The vorticity at which a superconducting disc nucleates in a non-uniform field

The linearized Ginzburg–Landau operator H = (−i∇ − A)² − 16r² acts on the continuum disc r < 1, with ∂ψ/∂r = 0 at r = 1. The field is B = 2 + 4r², so A_φ = r + r³. Which angular factor e^(imφ) has the lowest level E, and what is E?

Bounds are rounded outwards (lower ones down, upper ones up). Gaps come from the printed numbers.

The enclosed flux is Φ = r² + r⁴ quanta, and sector m has the potential (m − Φ)²/r² − 16r². Since 0 ≤ Φ ≤ 2, any m < 0 or m > 2 has a higher potential everywhere than the nearer of those two, and can't be lowest. Put x = r² and write the radial function as r^|m| f(x). For f > 0 obeying the boundary conditions, a sector's lowest level lies within the range of Hf/f (Barta). When its numerator and denominator are expanded in x^j(1 − x)^(n − j), with n the larger degree, Hf/f is a weighted mean of the ratios of their coefficients. Numerical solutions suggest separating the sectors at −7.6.

m = 1: Hf = −4x f″ − 8f′ − (2 + 17x − 2x² − x³)f, with f′(1) = −½f(1).
  f = 5 + 5x − 3x² − 2x³ + x⁴, f′ = 5 − 6x − 6x² + 4x³,
  Hf/f = (−50 − 23x + 27x² − 10x³ + 31x⁴ − 24x⁵ + x⁷)/(5 + 5x − 3x² − 2x³ + x⁴).
The ratios are −50/5 ≈ −10.00, −373/40 ≈ −9.33, −1161/132 ≈ −8.80, −1970/233 ≈ −8.45, −1949/238 ≈ −8.19, −1116/141 ≈ −7.91, −348/45 ≈ −7.73, −48/6 ≈ −8.00, all below −7.6.

m = 0: Hf = −4x f″ − 4f′ − (15x − 2x² − x³)f, with f′(1) = 0.
  f = 7 + 13x − 7x³ + 2x⁴, f′ = 13 − 21x² + 8x³,
  Hf/f = (−52 − 105x + 71x² − 95x³ + 118x⁴ − 44x⁵ − 3x⁶ + 2x⁷)/(7 + 13x − 7x³ + 2x⁴).
The ratios are −52/7 ≈ −7.43, −469/62 ≈ −7.56, −1651/225 ≈ −7.34, −3135/433 ≈ −7.24, −3472/479 ≈ −7.25, −2217/306 ≈ −7.25, −756/105 ≈ −7.20, −108/15 ≈ −7.20, all above −7.6.

m = 2: Hf = −4x f″ − 12f′ − (4 + 19x − 2x² − x³)f, with f′(1) = −f(1).
  f = 6 + x − 4x² + x³, f′ = 1 − 8x + 3x²,
  Hf/f = (−36 + 10x − 51x² + 80x³ − 26x⁴ − 2x⁵ + x⁶)/(6 + x − 4x² + x³).
The ratios are −36/6 ≈ −6.00, −206/37 ≈ −5.57, −541/91 ≈ −5.95, −744/115 ≈ −6.47, −532/79 ≈ −6.73, −184/28 ≈ −6.57, −24/4 ≈ −6.00, all above −7.6.

So the ground state has m = 1. Polynomials fitted to flatten Hf/f about the numerical energies, checked exactly, for it and for m = 0, which lies about 0.917 higher:
degree | E ≥ | E ≤ | m = 0 level ≥ | ≤ | E's gap/splitting | seconds
3 | −8.52 | −7.81 | −7.57 | −6.88 | 0.77 | 0.01
4 | −8.208 | −8.166 | −7.291 | −7.247 | 0.046 | 0.01
6 | −8.18700 | −8.18631 | −7.26941 | −7.26912 | 7.5e-4 | 0.02
8 | −8.1866669 | −8.1866603 | −7.2692689 | −7.2692669 | 7.2e-6 | 0.03

The candidate sectors' lowest levels are about −7.2693 (m = 0), −8.1867 (m = 1) and −6.322 (m = 2).

The lowest sector as B is scaled:
factor | m | lower | upper
0.3 | 0 | −8.9540 | −8.9539
0.55 | 0 | −8.5535 | −8.5534
0.85 | 1 | −8.2546 | −8.2545
1 | 1 | −8.1867 | −8.1866
1.1 | 1 | −8.0922 | −8.0921